Raising a lower bound a few pairs of Majorana operators at a time: 4 electrons in 4 orbitals of the molecule BCN=NN

The molecule CH₆BN₃ (SMILES BCN=NN, with its heavy atoms numbered from the left). Bond lengths in Å: B–H7 1.18. We keep 4 electrons in 4 delocalized RHF/6-31G orbitals, named by their main parts, and freeze the other 34. Filled in the mean field: 1 = σ(B–H7) + sp(N4), 2 = σ(B–H7) − sp(N4). Empty: 3 = p(B), 4 = σ*(B–H7).

Let a_p and b_p remove an up and a down electron from orbital p, and E_pq = a_p†a_q + b_p†b_q. Then H = Σ h_pq E_pq + ½ Σ (pq|rs) (E_pq E_rs − δ_qr E_ps) is defined by these rounded integrals, with h_pq = h_qp and (pq|rs) = (qp|rs) = (rs|pq). Any others are set to zero. That can drop small repulsion integrals, apart from their mean field, which we add to h. With that and the rounding, this H is only a model of the active space. Energies are in millihartree.
h11 = −1545, h22 = −1640, h33 = −967, h44 = −674, h12 = 53, h13 = −26, h14 = 37, h23 = −39, h24 = 16
(11|11) = 502, (11|22) = 299, (11|33) = 376, (11|44) = 520, (22|22) = 606, (22|33) = 211, (22|44) = 222, (33|33) = 496, (33|44) = 427, (44|44) = 600
(12|12) = 151, (13|13) = 30, (14|14) = 119, (24|24) = 24, (34|34) = 30
(11|12) = 112, (11|14) = −37, (11|24) = −18, (22|12) = −165, (22|23) = 39, (33|12) = 89, (33|14) = 73, (33|23) = −23, (33|24) = 30, (44|12) = 163, (44|14) = −47, (44|23) = −18, (44|24) = −24
(12|14) = −21, (12|23) = −26, (13|34) = 26, (14|24) = 53

Number the spin orbitals so that c_p = a_p and c_(p+4) = b_p. Take the Majorana operators x_j = c_j† + c_j and w_j = c_j† − c_j, the second without its usual factor of i, to keep everything real. They all anticommute, and x_j† = x_j, w_j† = −w_j, x_j² = 1 and w_j² = −1. The occupation of spin orbital j is (1 − x_j w_j)/2. Then H is the average of this sum and its image under the exchange of up and down, j ↔ j + 4:
−2397 + 249 x1w1 − 252 x1w2 + 13 x1w3 − 55 x1w4 + 252 w1x2 − 13 w1x3 + 55 w1x4 + 692.5 x2w2 + 49 x2w3 − 26.5 x2w4 − 49 w2x3 + 26.5 w2x4 − 265 x3w3 − 708.5 x4w4 + 74 x1w1x2w2 + 1.5 x1w1x2w4 − 1.5 x1w1w2x4 + 173 x1w1x3w3 + 200.5 x1w1x4w4 + 125.5 x1w1x5w5 + 56 x1w2x5w5 − 18.5 x1w4x5w5 − 56 w1x2x5w5 + 18.5 w1x4x5w5 + 149.5 x1w1x6w6 − 9 x1w1x6w8 + 9 x1w1w6x8 + 188 x1w1x7w7 + 260 x1w1x8w8 + 13 x1x2w2w3 + 44.5 x1w2x3w3 + 55 x1w2x4w4 + 37.75 x1w2x5w6 − 10.5 x1w4x5w6 − 75.5 x1w2w5x6 + 10.5 w1x4x5w6 − 82.5 x1w2x6w6 − 13 x1w2x6w7 + 13 x1w2w6x7 + 44.5 x1w2x7w7 + 81.5 x1w2x8w8 + 23.5 x1x3w3w4 + 7.5 x1w3x5w7 − 15 x1w3w5x7 + 13 x1w3x7w8 − 13 x1w3w7x8 + 29.75 x1w4x5w8 + 10.5 x1w4w5x6 − 59.5 x1w4w5x8 + 26.5 x1w4x6w8 − 26.5 x1w4w6x8 + 36.5 x1w4x7w7 − 23.5 x1w4x8w8 − 13 w1x2w2x3 − 44.5 w1x2x3w3 − 55 w1x2x4w4 + 37.75 w1x2w5x6 − 10.5 w1x4w5x6 + 82.5 w1x2x6w6 + 13 w1x2x6w7 − 13 w1x2w6x7 − 44.5 w1x2x7w7 − 81.5 w1x2x8w8 − 23.5 w1x3w3x4 + 7.5 w1x3w5x7 − 13 w1x3x7w8 + 13 w1x3w7x8 + 29.75 w1x4w5x8 − 26.5 w1x4x6w8 + 26.5 w1x4w6x8 − 36.5 w1x4x7w7 + 23.5 w1x4x8w8 + 105.5 x2w2x3w3 + 99 x2w2x4w4 + 151.5 x2w2x6w6 + 19.5 x2w3x6w6 − 19.5 w2x3x6w6 + 105.5 x2w2x7w7 + 111 x2w2x8w8 + 15 x2x3w3w4 − 9 x2w3x4w4 − 11.5 x2w3x7w7 − 9 x2w3x8w8 + 6 x2w4x6w8 − 12 x2w4w6x8 + 15 x2w4x7w7 − 12 x2w4x8w8 − 15 w2x3w3x4 + 9 w2x3x4w4 + 11.5 w2x3x7w7 + 9 w2x3x8w8 + 6 w2x4w6x8 − 15 w2x4x7w7 + 12 w2x4x8w8 + 198.5 x3w3x4w4 + 124 x3w3x7w7 + 213.5 x3w3x8w8 + 7.5 x3w4x7w8 − 15 x3w4w7x8 + 7.5 w3x4w7x8 + 150 x4w4x8w8

E₀ is the lowest energy of this finite-basis H for N↑ = 2 up and N↓ = 2 down electrons. ⟨H⟩ is linear in the moments, the expectation values of products of Majorana operators. As H is real, we can take the state to be real. Then products that are minus their own adjoint have moment zero, and so do those that change N↑ by an odd number. We also average the state over the exchange, so that images have the same moment. Minimizing ⟨H⟩ over all values of the moments that meet a chosen set of necessary conditions is a semidefinite program, and gives a lower bound (the moment or sum-of-squares hierarchy, or bootstrap).

The conditions that we impose are:
- Box bounds: every moment is within ±1.
- The square O†O has ⟨O†O⟩ ≥ 0 for every real combination O of the operators in a chosen basis, so that their moment matrix ⟨A†B⟩ is positive semidefinite. The basis can hold 1 and any product of two Majorana operators. The matrix has two blocks: mixed, for those that change N↑ by one, and same-spin, for the others. A moment enters the program when it first appears in H or in a condition, so a larger basis can bring new unknowns. So we test a candidate on the known part of its matrix, leaving out the operators whose products with it are new moments.
- Sum rules: ⟨(2N↑ − 4)P⟩ = ⟨(2N↓ − 4)P⟩ = 0 for every operator P that the basis can hold, where 2N↑ = 4 − x1w1 − x2w2 − x3w3 − x4w4 and 2N↓ = 4 − x5w5 − x6w6 − x7w7 − x8w8.

This H is small enough to diagonalize, so we do that first. To make a trial state, we take the main kets of the exact lowest state, and optimize and round their amplitudes. This trial state, which we don't normalize, gives an upper bound. Its kets give the occupations of the spin orbitals, whose creators stand in that order.
ψ = 200|11001100⟩ − 14|01010101⟩ + 6|01011001⟩ + 6|10010101⟩ − 5|01100110⟩ − 3|10011001⟩
Its energy is U ≈ −4380.770, and its correlation energy, counted from its first ket, is 12.8. By the gap we mean U minus the lower bound, and by a gain or loss a rise or fall of the lower bound. We also use E₀ to judge our progress and decide when to stop.

We start with these operators in the basis:
Block same-spin: all but x1x2, x1x3, x1x4, w1w2, w1w3, w1w4, x2x3, x2x4, w2w3, w2w4, x3x4, w3w4, x5x6, x5x7, x5x8, w5w6, w5w7, w5w8, x6x7, x6x8, w6w7, w6w8, x7x8 and w7w8
The bound is then −4552.6.

At each step we look for single operators or small groups that would rule out the current minimizer, and shortlist them, mainly by cheap estimates that use ψ. We try each candidate by solving again, and keep the one that raises the bound most per operator. Those that we show or work through are picked afterwards: the winner, and a sample that favours large gains and violations. Choices are made before rounding, and ties or very near ties are broken arbitrarily. Gains, losses and computed bounds follow from the rounded gaps, so a very small gain or loss shows as zero. Moments, matrix entries, weights and other diagnostics are each rounded from unrounded values, so they can disagree in the last digits, or show as zero when small. Numbers are computed in floating point unless they are called proved. Proved bounds are rounded outwards, and the windows between them come from the printed numbers, as do percentages. By the minimizer we mean the optimal moments, taken near their analytic centre if they aren't unique.

The dual solution is a certificate: it writes ⟨H⟩ as the bound plus nonnegative terms, such as weighted squares. A term's slack is its value in ψ, so the slacks add up to the gap and show where the bound, or ψ, falls short. In a tight certificate, an operator's square can therefore have a large weight only if the operator nearly annihilates ψ. A certificate's split into squares isn't unique, so squares that we quote in different places can come from different splits. If a square averages to −v at the minimizer, forcing it up to zero should raise the bound by about kv²/2, where k is its stiffness. A new operator often gains more than that, since it allows other squares too. One extra solve gives the stiffness of every square: 1/k = gᵀ(∇²Φ)⁻¹g, where g is the gradient of that average with respect to the independent moments, and Φ = −μ Σ log det is the interior-point solver's barrier, summed over the blocks and scalar inequalities, at the central path's point with μ = gap/200.

Step 1. The gap is 171.8. We try 29 candidates, and show 9.
Terms with most slack, taking at most one from each block: the square of x4w4 + x8w8 − 0.97 x1w4 + 0.97 w1x4 + … with weight 16 has 119.
(a) The minimizer has ⟨x1w2w3x4⟩ = −0.71 (0.00 in ψ; coefficient 0 in ⟨H⟩) and ⟨x1w1⟩ = −1.00. For O = x5w6 + 0.8 w5w6 + 0.6 w7x8,
⟨O†O⟩ = 2 + 1.6⟨x1w1⟩ + 1.2⟨x1w2w3x4⟩ = 2.00 − 1.60 − 0.85 = −0.45, against 0.42 in ψ.
Adding w5w6 would give the enlarged matrix the lowest eigenvalue −0.37, whose eigenvector's square has stiffness 32, which suggests a gain of 2.2. It gains 0.7. The new minimizer satisfies this square mainly by moving ⟨x1w2w3x4⟩ from −0.71 to 0.00.
(b) The minimizer has ⟨x1w4x5w8⟩ = −0.85 (−0.14 in ψ; coefficient 29.75 in ⟨H⟩, counting every term with this moment) and ⟨x4w4⟩ = 1.00. For O = x1w4 − 0.8 x1x4 + 0.6 x5w8,
⟨O†O⟩ = 2 − 1.6⟨x4w4⟩ + 1.2⟨x1w4x5w8⟩ = 2.00 − 1.60 − 1.02 = −0.62, against 0.26 in ψ.
Adding x1x4 would give eigenvalue −0.70 and stiffness 210, so we expect 51. It gains 109.0.
Gains from other candidates: x1x3 → 27.8; w1w4 → 109.0; x5x7 → 27.8; w5w8 → 109.0; x1x5, x1w5 and w3x7 → 15.9; x1x5, w1x5 and x3w7 → 15.9; x1x7, w1x7 and w3w5 → 15.9.
We keep x1x4. To see why x1x4 and x1w4 go together, note that x1x4|11001100⟩ = x1w4|11001100⟩. So this ket of ψ is annihilated by x1x4 − x1w4. Its square averages to 0.027 in ψ, against 1.0 for x1x4 alone. The new certificate has x1x4 in the square of x1x4 − 0.84 x1w4 + 0.17 w1x4 + 0.19 + …, with weight 354.

Step 2. The gap is 62.8. We try 27 candidates, and show 6.
The off-diagonal moments that lower the minimizer's energy most, relative to ψ, are ⟨x1w3w5x7⟩ = 0.95 (0.05 in ψ; coefficient −15 in ⟨H⟩), ⟨x2w4w6x8⟩ = 0.94 (0.03 in ψ; coefficient −12 in ⟨H⟩), ⟨x2w3x6w6⟩ = −0.36 (0.00 in ψ; coefficient 19.5 in ⟨H⟩) and ⟨w2x3x6w6⟩ = 0.36 (0.00 in ψ; coefficient −19.5 in ⟨H⟩).
The minimizer has ⟨x2w4x6w8⟩ = −0.98 (−0.03 in ψ; coefficient 6 in ⟨H⟩) and ⟨x4w4⟩ = 0.99. For O = x6w8 + 0.7 x2w4 − 0.7 x6x8,
⟨O†O⟩ = 1.98 + 1.4⟨x2w4x6w8⟩ − 1.4⟨x4w4⟩ = 1.98 − 1.37 − 1.39 = −0.78, against 0.56 in ψ.
Adding x6x8 would bring in the new moment ⟨x1x4x6x8⟩, and give eigenvalue −0.66 and stiffness 36, so we expect 7.8. It gains 16.5.
Other candidates:
add | lowest eigenvector of the enlarged matrix | eigenvalue −v | eigenvector's square in ψ | k | kv²/2 | gain
x1x3 | 0.6 x1x3 − 0.5 x1w3 + 0.5 w1x3 − 0.3 x5w7 + … | −0.66 | 0.59 | 110 | 24 | 26.2
w1w2 | 0.6 w1w2 + 0.4 x1w3 + 0.4 x5w7 + 0.3 w1x2 + … | −0.10 | 0.64 | 25 | 0.1 | 0.6
x2x4 | 0.6 x2x4 − 0.5 x2w4 + 0.5 w2x4 − 0.4 x6w8 + … | −0.66 | 0.60 | 36 | 7.8 | 21.9
x5x7 | 0.6 x5x7 − 0.5 x5w7 + 0.5 w5x7 − 0.3 x1w3 + … | −0.66 | 0.59 | 110 | 24 | 26.1
x1x7, w1x7, w3w5 | 0.7 x1x7 + 0.5 w1x7 + 0.5 w3w5 | −0.37 | 0.26 | 230 | 16 | 12.6
We keep x1x3. Note that x1x3|11001100⟩ = x1w3|11001100⟩. So this ket of ψ is annihilated by x1x3 − x1w3. Its square averages to 0.002 in ψ, against 1.0 for x1x3 alone. The new certificate has x1x3 in the square of x1x3 − 0.78 x1w3 + 0.39 x2w2 + 0.44 + …, with weight 58.

Step 3. The gap is 36.6. We try 25 candidates.
Off the diagonal, the energy is lowered most by ⟨x1w2x5w6⟩ = −0.78 (0.00 in ψ; coefficient 37.75 in ⟨H⟩), ⟨w1x2w5x6⟩ = −0.75 (0.00 in ψ; coefficient 37.75 in ⟨H⟩) and ⟨x2w4w6x8⟩ = 0.84 (0.03 in ψ; coefficient −12 in ⟨H⟩).
As a check, we then solve for each operator not yet in block same-spin, with these gains: x1x2 → 0.3; w1w2 → 0.5; w1w3 → 0.5; w1w4 → 1.4; x2x3 → 12.3; x2x4 → 21.3; w2w3 → 12.3; w2w4 → 17.6; x3x4 → 0.2; w3w4 → 0.5; x5x6 → 0.3; x5x7 → 0.0; x5x8 → 0.0; w5w6 → 0.5; w5w7 → 0.5; w5w8 → 1.4; x6x7 → 12.2; x6x8 → 14.8; w6w7 → 12.2; w6w8 → 14.4; x7x8 → 0.1; w7w8 → 0.4.
The best of these is also the best of our candidates. We keep x2x4. Note that x2x4|11001100⟩ = x2w4|11001100⟩. So this ket of ψ is annihilated by x2x4 − x2w4. Its square averages to 0.027 in ψ, against 1.0 for x2x4 alone. The new certificate has x2x4 in the square of x1x4 − 0.83 x1w4 + 0.48 x2x4 − 0.35 x2w4 + …, with weight 278.

Step 4. The gap is 15.34. We try 23 candidates, and show 9.
Terms with most slack: the square of x6w6 + x2w2 + 0.43 w1x2 + 2.42 + … with weight 81 has 6.1.
(a) The minimizer has ⟨w1x2w5x6⟩ = −0.84 (0.00 in ψ; coefficient 37.75 in ⟨H⟩) and ⟨x1w1⟩ = −0.97. For O = w1x2 + 0.8 x1x2 + 0.7 w5x6,
⟨O†O⟩ = 2.13 + 1.6⟨x1w1⟩ + 1.4⟨w1x2w5x6⟩ = 2.13 − 1.55 − 1.18 = −0.60, against 0.56 in ψ.
Adding x1x2 would give eigenvalue −0.49 and stiffness 0.50, so we expect 0.06. It gains 0.16. The new minimizer satisfies this square mainly by moving ⟨w1x2w5x6⟩ from −0.84 to −0.19.
(b) The minimizer has ⟨x2w3x7w7⟩ = 0.40 (0.00 in ψ; coefficient −11.5 in ⟨H⟩), ⟨x2w2⟩ = −0.97, ⟨x2w3⟩ = 0.16 and ⟨x3w3⟩ = 0.96. For O = x2w3 + 0.9 w2w3 − 0.9 x7w7 + 0.7,
⟨O†O⟩ = 3.11 + 1.8⟨x2w2⟩ − 1.8⟨x2w3x7w7⟩ + 1.4⟨x2w3⟩ − 1.26⟨x3w3⟩ = 3.11 − 1.75 − 0.72 + 0.22 − 1.21 = −0.35, against 0.056 in ψ.
Adding w2w3 would give eigenvalue −0.19 and stiffness 340, so we expect 6.1. It gains 11.57.
Gains from other candidates: x2x3 → 11.57; x3x4 → 0.06; x5x6 → 0.10; w5w6 → 0.13; w5w7 → 0.17; w1x5, w1w5 and x2w6 → 0.01; w1w6, x2x5 and x2w5 → 0.01.
We keep w2w3.

Step 5. The gap is 3.77. We try 16 candidates, and show 7.
Terms with most slack: the square of x1x3 − 0.73 x1w3 + 0.29 w1x3 + 0.17 w7x8 + … with weight 74 has 1.8.
Off the diagonal, the energy is lowered most by ⟨x1w2x5w6⟩ = −0.07 (0.00 in ψ; coefficient 37.75 in ⟨H⟩), ⟨w1x2w5x6⟩ = −0.07 (0.00 in ψ; coefficient 37.75 in ⟨H⟩), ⟨x1w3w5x7⟩ = 0.19 (0.05 in ψ; coefficient −15 in ⟨H⟩) and ⟨x1w4w5x8⟩ = 0.163 (0.139 in ψ; coefficient −59.5 in ⟨H⟩).
Gains from some candidates: x1x2 → 0.00; w1w2 → 0.00; w1w3 → 0.03; w1w4 → 0.03; x2x3 → 0.03; x3x4 → 0.00; w5w8 → 0.03.
A larger group can help where its members can't. So when progress is slow, we may also add many of a block's operators at once, and repeatedly drop those that the certificate needs least. Of the groups along the way that are small enough for one step (never over 14) and keep over 15% of the gain that the pruning starts with, we take the one that gains most per operator. Blocks that lack fewer than four operators are left out. A dash means that the operators added gain too little to be worth pruning, or that pruning left no such group. In block mixed the pruning starts from only 40 of the missing operators.
block | missing operators | gain from all | group left by pruning | its gain | per operator
same-spin | 20 | 0.07 | – | – | –
mixed | 64 | 3.72 | x1x7, x1w7, w1x7, w1w7 | 0.69 | 0.17
We keep x1x7, x1w7, w1x7 and w1w7.

Step 6. The gap is 3.08. We try 31 candidates, and show 9.
The minimizer has ⟨x1w3x5w7⟩ = −0.150 (−0.05 in ψ; coefficient 7.5 in ⟨H⟩), ⟨x1w1x7w7⟩ = −0.967 (−0.988 in ψ), ⟨x1w1⟩ = −0.979 and ⟨x3w3⟩ = 0.9874. For O = x1w7 − 0.6 x1x7 + 0.4 w1w7 + 0.15 w3x5,
⟨O†O⟩ = 1.5425 − 1.2⟨x3w3⟩ + 0.8⟨x1w1⟩ + 0.3⟨x1w3x5w7⟩ − 0.48⟨x1w1x7w7⟩ = 1.5425 − 1.1849 − 0.7832 − 0.0450 + 0.4642 = −0.0064, against 0.014 in ψ.
Adding w3x5 would bring in the new moment ⟨w1w3x5x7⟩, and give eigenvalue −0.0044 and stiffness 11000, so we expect 0.11. It gains 0.12.
Other candidates:
add | eigenvector | −v | in ψ | k | kv²/2 | gain
w1w2 | 0.5 w1w2 + 0.4 w1x2 + 0.3 x1x3 − 0.3 x1x4 + … | −0.010 | 0.0048 | 19 | <0.01 | 0.03
w1w3 | 0.6 w1x3 − 0.5 w1w3 + 0.3 x1x3 + 0.3 w5x7 + … | −0.010 | 0.010 | 700 | 0.04 | 0.33
w1w4 | 0.6 w1x4 − 0.5 w1w4 + 0.2 x5w6 − 0.2 w5x6 + … | −0.0049 | 0.0077 | 2100 | 0.03 | 0.15
w5w6 | 0.5 w5w6 + 0.4 w5x6 + 0.3 x1w4 + 0.3 w1x4 + … | −0.0070 | 0.0046 | 13 | <0.01 | 0.00
w6w8 | 0.5 x6w8 + 0.5 w6w8 − 0.3 w1x2 + 0.2 x1w2 + … | −0.0054 | 0.0091 | 560 | 0.01 | 0.03
w7w8 | 0.4 x7w8 − 0.3 w7w8 − 0.3 x6w8 − 0.3 w6x8 + … | −0.0029 | 0.010 | 32 | <0.01 | 0.00
x1x6, w1w6, w3x5 | 0.8 x1w7 − 0.5 x1x7 + 0.3 w1w7 − 0.2 w1w6 + … | −0.0067 | 0.0089 | 5800 | 0.13 | 0.18
x1w6, w1x6, w3w5 | 0.8 x1x7 − 0.5 x1w7 + 0.3 w1x7 − 0.2 w1x6 + … | −0.0057 | 0.0082 | 5000 | 0.08 | 0.13
We keep w1w3. Note that w1w3|11001100⟩ = w1x3|11001100⟩. So this ket of ψ is annihilated by w1w3 − w1x3. Its square averages to 0.002 in ψ, against 1.0 for w1w3 alone. The new certificate has w1w3 in the square of w1x3 − 0.95 w1w3 + 0.44 x1x3 − 0.41 x1w3 + …, with weight 41.

Step 7. The gap is 2.745. We try 31 candidates, and show 10.
Terms with most slack: the square of w1x3 − 0.96 w1w3 + 0.85 x1x3 − 0.83 x1w3 + … with weight 30 has 1.1.
The minimizer has ⟨x1w3w5x7⟩ = 0.143 (0.05 in ψ; coefficient −15 in ⟨H⟩), ⟨x1w1x7w7⟩ = −0.969 (−0.988 in ψ), ⟨x1w1⟩ = −0.980 and ⟨x3w3⟩ = 0.9894. For O = w1w7 − 0.64 w1x7 + 0.36 x1w7 + 0.14 x3x5,
⟨O†O⟩ = 1.5588 − 1.28⟨x3w3⟩ + 0.72⟨x1w1⟩ − 0.28⟨x1w3w5x7⟩ − 0.4608⟨x1w1x7w7⟩ = 1.5588 − 1.2664 − 0.7056 − 0.0400 + 0.4465 = −0.0067, against 0.011 in ψ.
Adding x3x5 would bring in the new moment ⟨x1x3x5x7⟩, and give eigenvalue −0.0043 and stiffness 28000, so we expect 0.26. It gains 0.261.
Gains from other candidates: w1w2 → 0.023; w1w4 → 0.213; w3w4 → 0.001; x5x6 → 0.001; w5w6 → 0.001; w5w8 → 0.127; w7w8 → 0.000; w3x5 → 0.243; w3w5 → 0.261.
We keep x3x5. The new certificate has x3x5 in the square of w1w7 − 0.67 w1x7 + 0.33 x1w7 + 0.11 x3x5, with weight 66, and its cross terms with x3x5 supply all of the coefficient −15 of ⟨x1w3w5x7⟩ in ⟨H⟩.

Step 8. The gap is 2.484. We try 29 candidates, and show 7.
Off the diagonal, the energy is lowered most by ⟨x1w2x5w5⟩ = −0.017 (0.003 in ψ; coefficient 56 in ⟨H⟩), ⟨x1w4w5x8⟩ = 0.157 (0.139 in ψ; coefficient −59.5 in ⟨H⟩) and ⟨w1x2x5w5⟩ = 0.016 (−0.003 in ψ; coefficient −56 in ⟨H⟩).
add | eigenvector | −v | in ψ | k | kv²/2 | gain
x1x2 | 0.5 x1x2 + 0.4 x1w2 + 0.3 x5w8 + 0.3 w5x8 + … | −0.0069 | 0.0060 | 12 | <0.001 | 0.003
w1w4 | 0.5 w1x4 − 0.5 w1w4 + 0.3 x2w4 + 0.3 x5w6 + … | −0.0048 | 0.0079 | 3300 | 0.038 | 0.119
w2w4 | 0.5 x2w4 + 0.5 w2w4 − 0.3 w5x6 + 0.3 x5w6 + … | −0.0065 | 0.010 | 1100 | 0.023 | 0.055
x5x7 | 0.6 x1x3 + 0.6 x5x7 − 0.3 x1w3 − 0.3 x5w7 + … | −0.14 | 0.003 | 140 | 1.4 | 0.430
w5w6 | 0.5 w5w6 + 0.4 w5x6 + 0.3 x1w4 + 0.3 w1x4 + … | −0.0089 | 0.0054 | 10 | <0.001 | 0.000
w3x5 | 0.6 x1x7 + 0.5 x3x5 − 0.5 w3x5 − 0.3 x1w7 + … | −0.12 | 0.003 | 210 | 1.5 | 0.427
w3w5 | 0.6 x1x7 + 0.5 x3x5 + 0.5 w3w5 − 0.3 x1w7 + … | −0.11 | 0.009 | 210 | 1.3 | 0.390
We keep x5x7. Note that x5x7|11001100⟩ = x5w7|11001100⟩. So this ket of ψ is annihilated by x5x7 − x5w7. Its square averages to 0.002 in ψ, against 1.0 for x5x7 alone. The new certificate has x5x7 in the square of x5w7 − 0.93 x5x7 + 0.78 x6w6 + 1.74 + …, with weight 8.5.

Step 9. The gap is 2.054. We try 29 candidates.
Terms with most slack: the square of x4w4 + 0.99 x2w2 + 0.91 x8w8 + 0.85 + … with weight 19 has 0.7.
As a check, we then solve for each operator not yet in block same-spin, with these gains: x1x2 → 0.007; w1w2 → 0.018; w1w4 → 0.194; x2x3 → 0.040; w2w4 → 0.068; x3x4 → 0.013; w3w4 → 0.001; x5x6 → 0.001; x5x8 → 0.000; w5w6 → 0.000; w5w7 → 0.000; w5w8 → 0.135; x6x7 → 0.023; x6x8 → 0.000; w6w7 → 0.000; w6w8 → 0.067; x7x8 → 0.001; w7w8 → 0.000.
The best of these is also the best of our candidates. We keep w1w4.

Step 10. The gap is 1.860. We try 23 candidates, and show 7.
Off the diagonal, the energy is lowered most by ⟨x1w2x5w5⟩ = −0.019 (0.003 in ψ; coefficient 56 in ⟨H⟩), ⟨w1x2x5w5⟩ = 0.014 (−0.003 in ψ; coefficient −56 in ⟨H⟩), ⟨x1w4w5x8⟩ = 0.154 (0.139 in ψ; coefficient −59.5 in ⟨H⟩) and ⟨w1x2w5x6⟩ = −0.012 (0.004 in ψ; coefficient 37.75 in ⟨H⟩).
Gains from some candidates: x1x2 → 0.005; w1w2 → 0.002; x2x3 → 0.025; w2w4 → 0.086; x5x6 → 0.001; x1w6 and w1x6 → 0.010; w3x5 → 0.001.
We again add many operators at once and prune them. In block mixed the pruning starts from only 40 of the missing operators.
block | missing operators | gain from all | group left by pruning | its gain | per operator
same-spin | 17 | 0.305 | x1x2, w1w2, w2w4 | 0.216 | 0.072
mixed | 59 | 1.816 | x1x5, w1x5, w1w5, x3x7, x3w7, w3x7, x4w8 | 0.672 | 0.096
We keep x1x5, w1x5, w1w5, x3x7, x3w7, w3x7 and x4w8.

With 19 operators added, the bound is −4381.958 and the gap is 1.188. We stop here to keep the program small.

Gains from completing one block: same-spin → 0.380; mixed → 1.144.
Putting every allowed operator into the basis would leave a gap of 0.041.

To see which of the first 9 choices still matter, we take each out of the final basis in turn:
operators | gain when added | loss if removed now
x1x4 | 109.0 | 2.41
x1x3 | 26.2 | 0.138
x2x4 | 21.3 | 20.57
w2w3 | 11.57 | 10.34
x1x7, x1w7, w1x7, w1w7 | 0.69 | 0.037
w1w3 | 0.33 | 0.179
x3x5 | 0.261 | 0.032
x5x7 | 0.430 | 0.095
w1w4 | 0.194 | 0.231

A cheaper search takes the candidate with the highest score per operator at each step, without trying the others. Let −v be the lowest eigenvalue that the candidate's block would have at the minimizer, and s the average in ψ of that eigenvector's square. From the same start, each score picks up to 19 operators, and stops sooner if it finds no candidate that fits. These are its picks, and the gap after each:
By the violation v: x1x3 → 144.0; w1w4 → 37.0; x1x2 → 36.5; w2w4 → 15.33; x2x3 → 3.75; w1w2 → 3.74; w1w3 → 3.72; x1x4 → 3.71; x3x4 → 3.71; w3w4 → 3.70; x2x4 → 3.70; w2w3 → 3.70.
By the relative violation v/(v + s): x1x4 → 62.8; x2x4 → 40.9; x1x3 → 15.34; w2w3 → 3.77; w1w2 → 3.77; w1w4 → 3.74; x7x8 → 3.74; w5w7 → 3.73; x2x3 → 3.71; w2w4 → 3.71; w7w8 → 3.70; w3w4 → 3.70; x1x2 → 3.70; x3x4 → 3.70; w1w3 → 3.70.
By their product v²/(v + s): x1x4 → 62.8; x2x4 → 40.9; w5w7 → 15.51; w5w6 → 15.35; w6w7 → 3.76; w1w4 → 3.74; x7x8 → 3.74; w1w3 → 3.74; x5x7 → 3.72; w6w8 → 3.71; w7w8 → 3.71; w2w4 → 3.71; w2w3 → 3.70; x5x6 → 3.70; x2x3 → 3.70; x1x2 and w1w2 → 3.70.
By the estimate kv²/2, capped at gap × v/(v + s): x1x4 → 62.8; x1x3 → 36.6; w2w4 → 19.00; w6w7 → 6.50; x2x4 → 3.77; w1w4 → 3.73; w2w3 → 3.73; w1w3 → 3.71; x7x8 and w7w8 → 3.70; x1x2 and w1w2 → 3.70; x2x3 → 3.70; x3x4 and w3w4 → 3.70.
The search above, which also added many operators at once and pruned them, left 1.188 after 19 operators.

The sum-of-squares certificate for the conditions that we chose, rounded to rational numbers and verified in exact arithmetic, proves E₀ ≥ −4381.958. These are some of its main squares:
weight | operator | slack
222 | x1x4 − 0.89 x1w4 + 0.56 x2x4 − 0.42 x2w4 + … | 0.14
123 | x3x7 − 0.5 w3x7 − 0.5 x3w7 − 0.03 w1x5 + … | 0.08
76 | x6w6 + 0.69 x2w2 − 0.55 x4w4 + 2.1 + … | 0.12
46 | w1x4 − 0.8 w1w4 + 0.41 w2x4 + 0.36 x2w4 + … | 0.05
27 | w1x5 + 0.5 w1w5 + 0.49 x1x5 + 0.14 x4w8 + … | 0.07
10 | w1w3 − 0.97 w1x3 + 0.77 x1w3 − 0.71 x1x3 + … | 0.34

With the trial state, we have proved −4381.958 ≤ E₀ ≤ −4380.769, a window of 1.189, or 9.3% of ψ's correlation energy. Our earlier diagonalization gave E₀ ≈ −4380.807, so the lower bound is off by 1.151 and the upper by 0.038.